Kerr modes with pair creation on an infinite decorated chain of three sites per cell

The a are boson annihilation operators, with no limit on the numbers n = a†a. H is the sum of h over all shifts of the site numbers by multiples of 3. Enclose the ground-state energy per cell, e₀, for
  (a) h = −2a₁†a₁ − 2a₂†a₂ + 4a₃†a₃ + a₁†²a₁² + a₂†²a₂² + a₃†²a₃² − (4a₁a₂ + 4a₁a₃ + 4a₁a₅ + 8a₁² + 3a₂a₅ + 6a₂² + 3a₃a₅ + 6a₃² + h.c.)
  (b) h = 2a₁†a₁ + a₂†a₂ + a₃†a₃ + 2a₁†²a₁² + a₂†²a₂² + a₃†²a₃² − (6a₁a₂ + 6a₁a₃ + 6a₁a₅ + 2a₁² + 3a₂a₅ + 8a₂² + 4a₃a₅ + 8a₃² + h.c.)
  (c) h = −8a₂†a₂ + 3a₁†²a₁² + a₂†²a₂² + 2a₃†²a₃² − (4a₁a₂ + a₁a₃ + a₁a₅ + 2a₁² + 4a₂a₅ + 2a₂² + a₃a₅ + 4a₃² + h.c.)
  (d) h = 2a₁†a₁ − 2a₂†a₂ + 4a₃†a₃ + 2a₁†²a₁² + 2a₂†²a₂² + 3a₃†²a₃² − (6a₁a₂ + 2a₁a₃ + a₁a₅ + 6a₂a₅ + 4a₂² + 2a₃a₅ + 8a₃² + h.c.)

Bounds are rounded outwards (lower ones down, upper ones up). Percentages come from the rounded numbers as printed.

(a) With |A|² = A†A, put each term that changes the n's into a square:
  4|a₁ − a₂†|² = 4 + 4a₁†a₁ + 4a₂†a₂ − (4a₁a₂ + h.c.)
  (2/3)|2a₁ − 3a₃†|² = 6 + (8/3)a₁†a₁ + 6a₃†a₃ − (4a₁a₃ + h.c.)
  4|a₁ − a₅†|² = 4 + 4a₁†a₁ + 4a₅†a₅ − (4a₁a₅ + h.c.)
  3|a₂ − a₅†|² = 3 + 3a₂†a₂ + 3a₅†a₅ − (3a₂a₅ + h.c.)
  (1/2)|3a₃ − 2a₅†|² = 2 + (9/2)a₃†a₃ + 2a₅†a₅ − (3a₃a₅ + h.c.)
  (2/3)|−12 + a₁²|² = 96 + (2/3)a₁†²a₁² − (8a₁² + h.c.)
  (1/2)|−12 + a₂²|² = 72 + (1/2)a₂†²a₂² − (6a₂² + h.c.)
  (2/3)|−9 + a₃²|² = 54 + (2/3)a₃†²a₃² − (6a₃² + h.c.)
Since a†²a² = n(n − 1), what is left, up to shifts, is −241 and a function of each whole number n:
  (1/3)n₁(n₁ − 1) − (38/3)n₁ ≥ −380/3, at n₁ = 19
  (1/2)n₂(n₂ − 1) − 18n₂ ≥ −171, at n₂ = 18
  (1/3)n₃(n₃ − 1) − (13/2)n₃ ≥ −35, at n₃ = 10
The squares are nonnegative, so adding all this gives e₀ ≥ −1721/3 ≥ −573.6667.

For an upper bound, take coherent states with α = (4, 4, 3) in every cell, which replace each a and a† by its α. Then ⟨h⟩ = −2·16 − 2·16 + 4·9 + 256 + 256 + 81 − 8·16 − 8·12 − 8·16 − 16·16 − 6·16 − 12·16 − 6·12 − 12·9 = −511.

Hence −573.6667 ≤ e₀ ≤ −511, a gap of 12% of the trial energy's depth below the vacuum (at 0).

(b) Take
  3|2a₁ − a₂†|² = 3 + 12a₁†a₁ + 3a₂†a₂ − (6a₁a₂ + h.c.)
  (1/2)|4a₁ − 3a₃†|² = 9/2 + 8a₁†a₁ + (9/2)a₃†a₃ − (6a₁a₃ + h.c.)
  |3a₁ − 2a₅†|² = 4 + 9a₁†a₁ + 4a₅†a₅ − (6a₁a₅ + h.c.)
  3|a₂ − a₅†|² = 3 + 3a₂†a₂ + 3a₅†a₅ − (3a₂a₅ + h.c.)
  (1/3)|4a₃ − 3a₅†|² = 3 + (16/3)a₃†a₃ + 3a₅†a₅ − (4a₃a₅ + h.c.)
  (2/7)|−7 + a₁²|² = 14 + (2/7)a₁†²a₁² − (2a₁² + h.c.)
  (2/3)|−12 + a₂²|² = 96 + (2/3)a₂†²a₂² − (8a₂² + h.c.)
  (2/3)|−12 + a₃²|² = 96 + (2/3)a₃†²a₃² − (8a₃² + h.c.)
What is left, up to shifts, is −447/2 and
  (12/7)n₁(n₁ − 1) − 27n₁ ≥ −120, at n₁ = 8
  (1/3)n₂(n₂ − 1) − 15n₂ ≥ −529/3, at n₂ = 23
  (1/3)n₃(n₃ − 1) − (53/6)n₃ ≥ −63, at n₃ = 14
So e₀ ≥ −3497/6 ≥ −582.8334.

For an upper bound, take coherent states with α = (2.5, 4, 3.5) in every cell. Then ⟨h⟩ = 2·6.25 + 16 + 12.25 + 2·39.0625 + 256 + 150.0625 − 12·10 − 12·8.75 − 12·10 − 4·6.25 − 6·16 − 16·16 − 8·14 − 16·12.25 = −505.0625.

Hence −582.8334 ≤ e₀ ≤ −505.0625, a gap of 15% of the trial energy's depth below the vacuum (at 0).

(c) Take
  2|2a₁ − a₂†|² = 2 + 8a₁†a₁ + 2a₂†a₂ − (4a₁a₂ + h.c.)
  |a₁ − a₃†|² = 1 + a₁†a₁ + a₃†a₃ − (a₁a₃ + h.c.)
  (1/2)|2a₁ − a₅†|² = 1/2 + 2a₁†a₁ + (1/2)a₅†a₅ − (a₁a₅ + h.c.)
  4|a₂ − a₅†|² = 4 + 4a₂†a₂ + 4a₅†a₅ − (4a₂a₅ + h.c.)
  (1/2)|2a₃ − a₅†|² = 1/2 + 2a₃†a₃ + (1/2)a₅†a₅ − (a₃a₅ + h.c.)
  |−2 + a₁²|² = 4 + a₁†²a₁² − (2a₁² + h.c.)
  (2/11)|−11 + a₂²|² = 22 + (2/11)a₂†²a₂² − (2a₂² + h.c.)
  (4/3)|−3 + a₃²|² = 12 + (4/3)a₃†²a₃² − (4a₃² + h.c.)
What is left, up to shifts, is −46 and
  2n₁(n₁ − 1) − 11n₁ ≥ −21, at n₁ = 3
  (9/11)n₂(n₂ − 1) − 19n₂ ≥ −120, at n₂ = 12
  (2/3)n₃(n₃ − 1) − 3n₃ ≥ −5, at n₃ = 3
So e₀ ≥ −192.

For an upper bound, take coherent states with α = (1.5, 3.5, 1.5) in every cell. Then ⟨h⟩ = −8·12.25 + 3·5.0625 + 150.0625 + 2·5.0625 − 8·5.25 − 2·2.25 − 2·5.25 − 4·2.25 − 8·12.25 − 4·12.25 − 2·5.25 − 8·2.25 = −164.125.

Hence −192 ≤ e₀ ≤ −164.125, a gap of 17% of the trial energy's depth below the vacuum (at 0).

(d) Take
  |3a₁ − 2a₂†|² = 4 + 9a₁†a₁ + 4a₂†a₂ − (6a₁a₂ + h.c.)
  (1/6)|4a₁ − 3a₃†|² = 3/2 + (8/3)a₁†a₁ + (3/2)a₃†a₃ − (2a₁a₃ + h.c.)
  (1/6)|3a₁ − 2a₅†|² = 2/3 + (3/2)a₁†a₁ + (2/3)a₅†a₅ − (a₁a₅ + h.c.)
  6|a₂ − a₅†|² = 6 + 6a₂†a₂ + 6a₅†a₅ − (6a₂a₅ + h.c.)
  (1/3)|3a₃ − 2a₅†|² = 4/3 + 3a₃†a₃ + (4/3)a₅†a₅ − (2a₃a₅ + h.c.)
  (4/7)|−7 + a₂²|² = 28 + (4/7)a₂†²a₂² − (4a₂² + h.c.)
  (2/11)|−11 + 4a₃²|² = 22 + (32/11)a₃†²a₃² − (8a₃² + h.c.)
What is left, up to shifts, is −127/2 and
  2n₁(n₁ − 1) − (67/6)n₁ ≥ −43/2, at n₁ = 3
  (10/7)n₂(n₂ − 1) − 20n₂ ≥ −80, at n₂ = 7
  (1/11)n₃(n₃ − 1) − (1/2)n₃ ≥ −21/22, at n₃ = 3
So e₀ ≥ −3651/22 ≥ −165.9546.

For an upper bound, take coherent states with α = (1.6, 2.6, 1.6) in every cell. Then ⟨h⟩ = 2·2.56 − 2·6.76 + 4·2.56 + 2·6.5536 + 2·45.6976 + 3·6.5536 − 12·4.16 − 4·2.56 − 2·4.16 − 12·6.76 − 8·6.76 − 4·4.16 − 16·2.56 = −135.2768.

Hence −165.9546 ≤ e₀ ≤ −135.2768, a gap of 23% of the trial energy's depth below the vacuum (at 0).